How much frustration a ferromagnet on the trellis lattice with the diagonals of its squares survives, J = (J₁, −1, −0.25, −1)

Spins 1/2 sit on the infinite trellis lattice with the diagonals of its squares. Its 2D cell has two sites (A1, A2), and A1(1,0) is A1 shifted by (1,0) cells. Each cell's seven bonds form four symmetry classes:
class 1, J₁ > 0: A1–A1(1,0), A2–A2(1,0) (making chains)
class 2, J₂ = −1: A1–A2(0,−1), A1–A2(1,−1) (making chains)
class 3, J₃ = −0.25: A1–A2 (making dimers)
class 4, J₄ = −1: A1–A2(1,0), A1–A2(−1,0) (diagonals, making chains)
H = Σ J Sᵢ·Sⱼ counts each bond once, with ħ = 1. Bound J₁*, the largest J₁ at which the fully polarized state is a ground state.

Bounds, including the single magnon's threshold, are rounded outwards (lower ones down, upper ones up), and a tiny safety margin can shift even round values. Gaps and percentages come from the printed bounds, but the figure after “at least” is the exact difference, rounded down.

Let p₁, p₂, p₃, p₄ average the singlet projector Π = 1/4 − S·S by class. A cell's energy exceeds the polarized state's by −2J₁p₁ + 2p₂ + 0.25 p₃ + 2p₄. Three spins obey aΠ₁₂ + bΠ₂₃ ≥ Π₁₃/(1/a + 1/b) for a, b > 0, like conductances in series. The path A1–A2(1,−1)–A1(1,0) spans a class-1 bond. Sharing each ferromagnetic coupling among that path's symmetry copies gives 1/2 to each of its two class-2 bonds. So J₁* ≥ 1/(2 × 2) = 1/4.

To test a magnon, tilt the spins by small angles proportional to u = −1, 1 on A1, A2, changing sign with each step along the first axis. A bond's Π is then proportional to (Δu)², and by class Σ(Δu)² is 2 × 2² = 8, 4, 4 and 0. So J₁* ≤ (4 + 0.25 × 4)/8 = 5/8 = 0.625.

Each of these optimized states lies below the polarized one for J₁ over its entry, by interval arithmetic.
state | J₁* ≤
one magnon, with Bloch phases (162°, −99°) per cell | 0.586
22 unentangled spins, repeated by (5,1) (1,−2), with p₁ = 0.49 | 0.587
one 16-site and one 6-site cluster, repeated by (5,1) (1,−2), with p₁ = 0.59 | 0.533
one 16-site and one 6-site cluster joined by five 4-site gates, repeated by (5,1) (1,−2), with p₁ = 0.60 | 0.511
A search for compact bound states of two, three or four magnons found none that beats one magnon.

Spread the coefficients of −2J₁p₁ + 2p₂ + 0.25 p₃ + 2p₄ over a cluster to make an operator W, perhaps with added terms whose weights cancel over equivalent places. If W ≥ 0, then summing its symmetry copies shows that no state lies below the polarized one, so J₁* ≥ J₁. Here are six of 50 clusters tried with tuned weights, each the best trade-off of bound and simplicity in its size range, except III, picked as a weaker contrast:
I, A1 with five of its seven neighbours: A1, A2, A1(1,0), A1(−1,0), A2(0,−1), A2(1,−1)
II, A1 with its seven neighbours: A1, A2, A1(1,0), A1(−1,0), A2(1,0), A2(−1,0), A2(0,−1), A2(1,−1)
III, a tetrahedron with two of its ten neighbours and two further sites: A1, A2, A1(1,0), A2(1,0), A1(0,1), A2(1,−1), A2(0,1), A1(1,−1)
IV, A1 with four of its seven neighbours and six further sites: A1, A2(0,−1), A2(1,−1), A1(1,0), A1(−1,0), A1(0,−1), A1(1,−1), A2(−1,−1), A2(2,−1), A1(−1,−1), A1(2,−1)
V, a triangle with nine of its eleven neighbours and one further site: A1, A1(−1,0), A2(0,−1), A1(0,−1), A2, A2(−1,0), A1(−1,1), A2(1,−1), A2(−1,−1), A1(1,0), A1(−2,0), A2(1,0), A2(−2,0)
VI, a tetrahedron with its ten neighbours: A1, A2, A1(1,0), A2(1,0), A1(0,1), A2(1,−1), A1(−1,0), A2(−1,0), A1(2,0), A2(2,0), A2(0,−1), A1(1,1), A1(−1,1), A2(2,−1)
The table has the best J₁ at which a search by Newton's method certified each, to 0.001, with the number of free weights in brackets.
cluster | sites | equal weights | tuned weights | added pair terms | added four-site terms | gap relative to 0.511 | seconds
I | 6 | 0.380 | 0.415 (2) | none free | none free | 19% | 0.2
II | 8 | 0.383 | 0.423 (5) | 0.428 (7) | 0.432 (21) | 15% | 0.9
III | 8 | 0.312 | 0.374 (1) | 0.384 (2) | none free | 25% | 1
IV | 11 | 0.408 | 0.446 (9) | 0.455 (17) | not run | 11% | 4
V | 13 | 0.410 | 0.449 (12) | 0.458 (25) | not run | 10% | 22
VI | 14 | 0.423 | 0.454 (6) | 0.459 (12) | not run | 10% | 11

At J₁ = 0.45, number the sites of VI from 1 to 14 and share out these weights evenly:
Π, class 1, total −0.9: −0.3 over 1–3, 2–4; −0.4 over 1–7, 2–8, 3–9, 4–10; −0.2 over 5–12, 5–13, 6–11, 6–14
Π, class 2, total 2: 0.9 over 1–6, 2–5, 3–6, 4–5; 0.7 over 1–11, 2–13, 3–14, 4–12; 0.4 over 7–11, 8–13, 9–14, 10–12
Π, class 3, total 0.25: 0.15 over 1–2, 3–4; 0.1 over 7–8, 9–10
Π, class 4, total 2: 0.8 over 1–4, 2–3; 1.2 over 1–8, 2–7, 3–10, 4–9
Interval Cholesky factorization proves W ≥ 0.0030 outside the polarized multiplet, where it vanishes, so J₁* ≥ 0.45. The table's 0.454 comes from a separate certificate at that J₁, with the weights tuned to seven decimals.

The best lower bound is the table's entry for VI with added pair terms, whose certificate isn't printed. So 0.459 ≤ J₁* ≤ 0.511. Cluster VI closes 80% of the distance from 0.25 to 0.511. The softest single magnon found would put the threshold at 0.586, which the state of one 16-site and one 6-site cluster joined by five 4-site gates proves too high by at least 0.074.